Ising model on the square-octagon lattice, with J₁, J₂, J₃, W₁, W₂ and h

The infinite square-octagon lattice consists of the integer points (x, y) with exactly one coordinate divisible by 3, with metric R² = x² + y². Each site has a spin σ = ±1, and H = Σ J σᵢσⱼ + Σ W σᵢσⱼσₖ − Σ h σᵢ, counting each pair once, with couplings labelled by symmetry class. W₁ acts on every image of the triangle (1,0), (2,0), (0,1) (2 per site). W₂ acts on every image of the right triangle (−1,0), (1,0), (0,1) (1 per site).

class | R² | example | pairs per site
1 | 1 | (1,0) to (2,0) | 1/2
2 | 2 | (1,0) to (0,1) | 1
3 | 4 | (−1,0) to (1,0) | 1/2

Bound the ground-state energy per site, E₀, for (J₁, J₂, J₃, W₁, W₂, h) = (3, −1, 1, 1, 1, 1), (8, 5, 7, −4, 2, 1) and (3, 1, −2, −1, 1, 1).

With spatial averages M = ⟨σ⟩, C = ⟨σᵢσⱼ⟩ and T = ⟨σᵢσⱼσₖ⟩, the energy per site is E = (1/2)J₁C₁ + J₂C₂ + (1/2)J₃C₃ + 2W₁T₁ + W₂T₂ − hM. An inequality that holds in every state of a small cluster can be averaged over all the cluster's symmetry images. That makes it a linear constraint on these moments in any configuration, periodic or not. Below, a, b, c, … are the values on a cluster's sites, in order, and brackets give the classes of their pairs. Each step adds a constraint that the last optimum violates, and minimizes E again. The steps were picked from a wider search, with the final certificate known.

For (3, −1, 1, 1, 1, 1), E = −M + (3/2)C₁ − C₂ + (1/2)C₃ + 2T₁ + T₂. Term by term, E ≥ −7 at the moments (M, C₁, C₂, C₃, T₁, T₂) = (1, −1, 1, −1, −1, −1).
On the pair a (1,0), b (2,0) [in class 1], L₁ = ⟨(1−a)(1−b)⟩ = 1 − 2M + C₁ ≥ 0. It was −2 at the last optimum; now linear programming gives E ≥ −6 at (0, −1, 1, −1, −1, −1).
On the right triangle a (−1,0), b (1,0), c (0,1) [ac, bc in class 2; ab in 3], ⟨(a+b−c)²⟩ = 3 − 4C₂ + 2C₃ ≥ 1, as the sum is odd, so L₂ = 1 − 2C₂ + C₃ ≥ 0. It was −2; now E ≥ −5 at (0, −1, 1, 1, −1, −1).
On (1,0), (2,0), (0,1) [ab in class 1; abc in T₁], ⟨(1−a)(1−b)(1+c) + (1+a)(1+b)(1+c)⟩ = 2 + 2M + 2C₁ + 2T₁, so L₃ = 1 + M + C₁ + T₁ ≥ 0. It was −1; now E ≥ −13/3 at (1/3, −1/3, 1, 1, −1, −1).
On (−1,0), (1,0), (0,1) [ac, bc in 2; ab in 3; abc in T₂], L₄ = ⟨(1−a)(1−b)(1+c)⟩ = 1 − M − 2C₂ + C₃ + T₂ ≥ 0. It was −4/3; now E ≥ −11/3 at (1/3, −1/3, 1/3, 1, −1, −1).
On (−1,0), (1,0), (0,1) [ab in class 3; abc in T₂], ⟨(1−a)(1+b)(1−c) + (1+a)(1−b)(1−c)⟩ = 2 − 2M − 2C₃ + 2T₂, so L₅ = 1 − M − C₃ + T₂ ≥ 0. It was −4/3, but (1/3, −1/3, −1/3, −1/3, −1, −1) still reaches −11/3.
On the square a (0,−1), b (−1,0), c (1,0), d (0,1) [ab, ac, bd, cd in 2; ad, bc in 3], ⟨(a+b+c+d−1)²⟩ = 5 − 8M + 8C₂ + 4C₃ ≥ 1, so L₆ = 1 − 2M + 2C₂ + C₃ ≥ 0. It was −2/3; now E ≥ −32/9 at (1/3, −1/3, −1/9, −1/9, −1, −7/9).
On (1,0), (2,0), (0,1) [ac in class 2; abc in T₁], ⟨(1−a)(1−b)(1+c) + (1+a)(1−b)(1−c)⟩ = 2 − 2M − 2C₂ + 2T₁, so L₇ = 1 − M − C₂ + T₁ ≥ 0. It was −2/9; now E ≥ −24/7 at (2/7, −3/7, −1/7, −1/7, −6/7, −6/7).
On a (0,−1), b (1,0), c (2,0), d (0,1), add these lines, whose means follow the arrows:
  a + d − b − 2c → −M
  2bc → 2C₁
  −(ab + bd) → −2C₂
  ad → C₃
  2(abc + bcd) → 4T₁
  abd → T₂
Over 2⁴ states the least sum is −3, so L₈ = 3 − M + 2C₁ − 2C₂ + C₃ + 4T₁ + T₂ ≥ 0. It was −16/7; now E ≥ −5/2 at (0, −1, 0, 0, 0, −1).
On the square a (0,−1), b (−1,0), c (1,0), d (0,1), add:
  a + b + c + d → 4M
  2(ab + ac + bd + cd) → 8C₂
  2(ad + bc) → 4C₃
  3(abc + abd + acd + bcd) → 12T₂
Over 2⁴ states the least sum is −4, so L₉ = 1 + M + 2C₂ + C₃ + 3T₂ ≥ 0. It was −2; now E ≥ −7/3 at (0, −1, 1/3, 1/3, 0, −2/3).
The certificate is E + 7/3 = (1/6)L₁ + (1/12)L₄ + (1/6)L₅ + (1/2)L₈ + (1/12)L₉ + (1/3)(1 + C₁), in which no term is negative. From above, a search of periodic cells suggests σ = −1 only at (0,−1), (−1,0), (1,0), (4,0), (0,1), (0,4), with periods (3,3), (−3,6) (12-site cell). Per cell 6 of 6, 4 of 12 and 2 of 6 pairs are antiparallel, which matches the optimum, so E₀ = −7/3.
Relative to the ordering energy (a uniformly random configuration’s energy minus this one’s), 7/3, the gap went 200%, 157%, 114%, 86%, 57%, 57%, 52%, 47%, 7.1%, 0, and dropping one constraint reopens it to 7.1% (L₁), 2.9% (L₄), 7.1% (L₅), 29% (L₈) or 7.1% (L₉). For general couplings the multipliers are (2J₂ + J₃ − W₂ + 3h)/6 on L₁, (J₃ + 2W₂ − 4J₂ − 6W₁)/12 on L₄, (2W₂ − J₂ − 2J₃)/6 on L₅, W₁/2 on L₈, (2J₂ + J₃ + 2W₂)/12 on L₉ and (3J₁ − 2J₂ − J₃ − 6W₁ + W₂ − 3h)/6 on (1 + C₁). Varying h alone, the proof holds for 2/3 ≤ h ≤ 5/3. Above 5/3 the structure is beaten by σ = −1 only where y ≡ 2 mod 3 (4-site cell), with moments (1/2, 0, 0, 0, −1/2, −1/2).

For (8, 5, 7, −4, 2, 1), E = −M + 4C₁ + 5C₂ + (7/2)C₃ − 8T₁ + 2T₂. With L₁ to L₉, E ≥ −35/2 at (−1, −1, −1, −1, 1, 1).
On the sites of L₂, (a+b+c)² ≥ 1 gives L₁₀ = 1 + 2C₂ + C₃ ≥ 0. It was −2; now E ≥ −31/2 at (0, −1, 0, −1, 1, 0).
On the sites of L₈, add:
  −(a + b + d) − 2c → −5M
  2bc → 2C₁
  ab + bd → 2C₂
  ad → C₃
  −2(abc + bcd) → −4T₁
  abd → T₂
Over 2⁴ states the least sum is −3, so L₁₁ = 3 − 5M + 2C₁ + 2C₂ + C₃ − 4T₁ + T₂ ≥ 0. It was −4; now E ≥ −57/4 at (−3/4, −1, 0, −1, 1, 1/4).
On the sites of L₄, L₁₂ = ⟨(1+a)(1+b)(1+c)⟩ = 1 + 3M + 2C₂ + C₃ + T₂ ≥ 0. It was −2; now E ≥ −23/2 at (−1/2, −1, 1/8, −3/4, 1, 1).
On the sites of L₁, L₁₃ = ⟨(1+a)(1+b)⟩ = 1 + 2M + C₁ ≥ 0. It was −1; now E ≥ −21/2 at (−1/3, −1/3, 0, −1, 1, 1).
On the sites of L₆, ⟨(a+b+c+d+1)²⟩ = 5 + 8M + 8C₂ + 4C₃ ≥ 1, so L₁₄ = 1 + 2M + 2C₂ + C₃ ≥ 0. It was −2/3; now E ≥ −59/6 at (−1/3, −1/3, 1/6, −2/3, 1, 1/3).
On the sites of L₈, add:
  ad → C₃
  −(abc + bcd) → −2T₁
Over 2⁴ states the least sum is −1, so L₁₅ = 1 + C₃ − 2T₁ ≥ 0. It was −5/3; now E ≥ −49/6 at (−1/3, −1/3, −2/3, 1, 1, 1/3).
On (1,0), (0,1) [in class 2], L₁₆ = ⟨(1+a)(1+b)⟩ = 1 + 2M + C₂ ≥ 0. It was −1/3; now E ≥ −8 at (−1/4, −1/2, −1/2, 1/2, 3/4, 1/4).
The certificate is E + 8 = (11/8)L₁₁ + (5/8)L₁₂ + (5/4)L₁₃ + (1/4)L₁₄ + (5/4)L₁₅ + (1/2)L₁₆. Take σ = +1 only where 2x + 3y ≡ 0, 2 mod 6 (8-site cell). Per cell 3 of 4, 6 of 8 and 1 of 4 pairs are antiparallel, which matches the optimum, so E₀ = −8.
Relative to the ordering energy, 8, the gap went 119%, 94%, 78%, 44%, 31%, 23%, 2.1%, 0, and dropping one constraint reopens it to 69% (L₁₁), 2.8% (L₁₂), 13% (L₁₃), 1.3% (L₁₄), 23% (L₁₅) or 2.1% (L₁₆). As C₃ = 1/2 − (1/8)L₁₁ + (1/8)L₁₂ + (1/4)L₁₃ + (3/4)L₁₄ + (1/4)L₁₅ − (3/2)L₁₆, any configuration within ε of E₀ has 1/2 − 3ε ≤ C₃ ≤ 1/2 + 3ε.

For (3, 1, −2, −1, 1, 1), E = −M + (3/2)C₁ + C₂ − C₃ − 2T₁ + T₂. With L₁ to L₁₆, E ≥ −23/6 at (−1/3, −1/3, −1/3, 1, 1, −1/3).
On a (1,0), b (2,0), c (0,1), d (3,1), e (0,2), f (1,3), add:
  2(b + e) + a + c + d + f → 8M
  −2(ab + ce) → −4C₁
  bd + ef − 2ac → 0, in class 2
  ad + cf − (ae + bc) → 0, in a further class 4, with R² = 5
  4be − 4df → 0, in a further class 5, with R² = 8
  −3(abd + cef) − 5(abc + ace) → −16T₁
Over 2⁶ states the least sum is −12, so L₁₇ = 3 + 2M − C₁ − 4T₁ ≥ 0. It was −4/3; now E ≥ −15/4 at (−1/4, −1/2, −1/2, 1, 3/4, −1/4).
The certificate is E + 15/4 = (3/8)L₅ + (1/16)L₉ + (7/16)L₁₁ + (11/16)L₁₃ + (1/16)L₁₇ + (9/8)(1 − C₃). Take σ = +1 only at (0,−1), (3,−1), (0,1), (3,1), (−1,3), (1,3), with periods (6,0), (0,6) (16-site cell). Per cell 6 of 8, 12 of 16 and 0 of 8 pairs are antiparallel, which matches the optimum, so E₀ = −15/4.
Relative to the ordering energy, 15/4, the gap went 2.2%, 0, and dropping one constraint reopens it to 8.6% (L₅), 47% (L₁₁), 15% (L₁₃) or 2.2% (L₁₇). Dropping just L₉ costs nothing. For general couplings the multipliers are (J₁ − 10J₂ − 2W₁ + 7W₂ + h)/8 on L₅, (6J₂ + 2W₁ + W₂ − J₁ − h)/16 on L₉, (J₁ + 2J₂ − 2W₁ − W₂ + h)/16 on L₁₁, (5J₁ − 6J₂ − 2W₁ + 3W₂ − 3h)/16 on L₁₃, (W₂ − J₁ − 2J₂ − 6W₁ − h)/16 on L₁₇ and (14J₂ + 2W₁ − J₁ − 4J₃ − 7W₂ − h)/8 on (1 − C₃). Varying J₂ alone, the proof holds for 5/6 ≤ J₂ ≤ 13/10.

The searches whose results were kept took 0.1 s, with candidate clusters and inequalities already listed.